Charge transfer with three strictly correlated electrons on 8 sites of a face-centred cubic lattice

A finite lattice model has three electrons, at most one per site. With coordinates in units of 1/√2, the sites are A (3,1,0), B (2,2,0), C (3,0,1), D (1,2,1), E (1,1,2), F (1,2,3), G (0,2,4), H (1,3,4). The Coulomb pair energy 36/r is rounded to w = 36, 25, 21, 18, 16, 15, 14, 12, 11, 11, 10, 10 at squared distances r² = 1, 2, 3, 4, 5, 6, 7, 9, 10, 11, 12, 13. For 0 ≤ x ≤ 0.6 the mean occupations are ρ = A 0.1 + x, B 0.6 − x, C 0.1 + x, D 0.5, E 0.7 − x, F 0.7 − x, G x, H 0.3. A plan is a mixture of configurations (lists of occupied sites) with these means, and V(x) is the least mean repulsion of any plan.

The pair energies are
   B  C  D  E  F  G  H
A 36 36 21 18 14 10 10
B    21 36 21 16 11 12
C       18 21 15 11 11
D          36 25 16 16
E             36 21 18
F                36 36
G                   36

Lower bounds. For a potential u on the sites, let c be the least of repulsion minus summed u over the 56 configurations. Averaging over a plan gives V(x) ≥ c + Σ u_i ρ_i(x), a line of slope u_A + u_C + u_G − u_B − u_E − u_F. Each u below is optimal at the stated x, and a configuration that attains c is in brackets.
1. At x = 0, u = (2, 19, 0, 38, 34, 39, 19, 17) has c = 60 − 79 = −19 (ADF) and Σuρ = 86.8 − 71x, so V ≥ 67.8 − 71x.
2. At x = 0.6, u = (14, 0, 12, 2, 1, 9, 1, 1) has c = 65 − 35 = 30 (ACF) and Σuρ = 10.9 + 17x, so V ≥ 40.9 + 17x.
3. Lines 1 and 2 cross at x ≈ 0.31, where u = (2, 7, 0, 13, 14, 20, 7, 5) has c = 60 − 35 = 25 (ADF) and Σuρ = 36.2 − 32x, so V ≥ 61.2 − 32x.
4. Lines 1 and 3 cross at x ≈ 0.17, where u = (2, 7, 0, 26, 34, 27, 7, 5) has c = 60 − 55 = 5 (ADF) and Σuρ = 61.6 − 59x, so V ≥ 66.6 − 59x.
5. Lines 2 and 3 cross at x ≈ 0.41, where u = (13, 0, 11, 6, 5, 18, 5, 5) has c = 65 − 42 = 23 (ACF) and Σuρ = 23 + 6x, so V ≥ 46 + 6x.
6. Lines 2 and 5 cross at x ≈ 0.46, where u = (13, 0, 11, 2, 1, 10, 1, 1) has c = 65 − 34 = 31 (ACF) and Σuρ = 11.4 + 14x, so V ≥ 42.4 + 14x.

Upper bounds. At both ends, and wherever the highest line changes, a plan attains it:
x = 0: 0.4 BEF + 0.2 DEH + 0.1 ADF + 0.1 BDF + 0.1 BEH + 0.1 CDF costs 0.4·73 + 0.2·70 + 0.1·60 + 0.1·77 + 0.1·51 + 0.1·58 = 67.8.
Lines 1 and 4, x = 1.2/12 = 0.1: 0.2 ADF + 0.2 BEF + 0.2 BEH + 0.2 CDF + 0.1 BEG + 0.1 DEH costs 0.2·60 + 0.2·73 + 0.2·51 + 0.2·58 + 0.1·53 + 0.1·70 = 60.7.
Lines 4 and 3, x = 5.4/27 = 0.2: 0.3 CDF + 0.2 ADF + 0.2 BEG + 0.2 BEH + 0.1 AEH costs 0.3·58 + 0.2·60 + 0.2·53 + 0.2·51 + 0.1·46 = 54.8.
Lines 3 and 5, x = 15.2/38 = 0.4: 0.3 AEH + 0.3 CDG + 0.2 BCF + 0.1 ADF + 0.1 ADG costs 0.3·46 + 0.3·45 + 0.2·52 + 0.1·60 + 0.1·47 = 48.4.
Lines 5 and 6, x = 3.6/8 = 0.45: 0.25 AEH + 0.25 CDG + 0.2 ADG + 0.15 BCF + 0.1 ACF + 0.05 CDH costs 0.25·46 + 0.25·45 + 0.2·47 + 0.15·52 + 0.1·65 + 0.05·45 = 48.7.
Lines 6 and 2, x = 1.5/3 = 0.5: 0.2 ACF + 0.2 ADG + 0.2 AEH + 0.2 CDG + 0.1 BCG + 0.1 CDH costs 0.2·65 + 0.2·47 + 0.2·46 + 0.2·45 + 0.1·43 + 0.1·45 = 49.4.
x = 0.6: 0.3 ACG + 0.2 ADG + 0.2 CDH + 0.1 ACF + 0.1 AEH + 0.1 CDG costs 0.3·57 + 0.2·47 + 0.2·45 + 0.1·65 + 0.1·46 + 0.1·45 = 51.1.
Mixing neighbouring plans attains it in between, so V is exact throughout. Its greatest sag below its end-to-end chord is 8.27, and relative to that the largest gap was 64% with 2 lines, 10% with 3, 6.6% with 4 and 1.3% with 5.

At a kink two potentials are optimal, so their difference stops a combination of counts n from fluctuating:
x | slope | in every optimal plan
0.1 | −71 → −59 | n(ACE) = 1
0.2 | −59 → −32 | 20n(E) + 13n(D) + 7n(F) = 20, and also n(DE) = 1
0.4 | −32 → 6 | 18n(AC) + 7n(H) + 5n(FG) − 2n(E) = 23, and also n(AC) = 1
0.45 | 6 → 14 | n(ABC) − n(F) = 1
0.5 | 14 → 17 | n(AC) − n(F) = 1
For any bias b between −32 and 6, V(x) − bx is least at x = 0.4.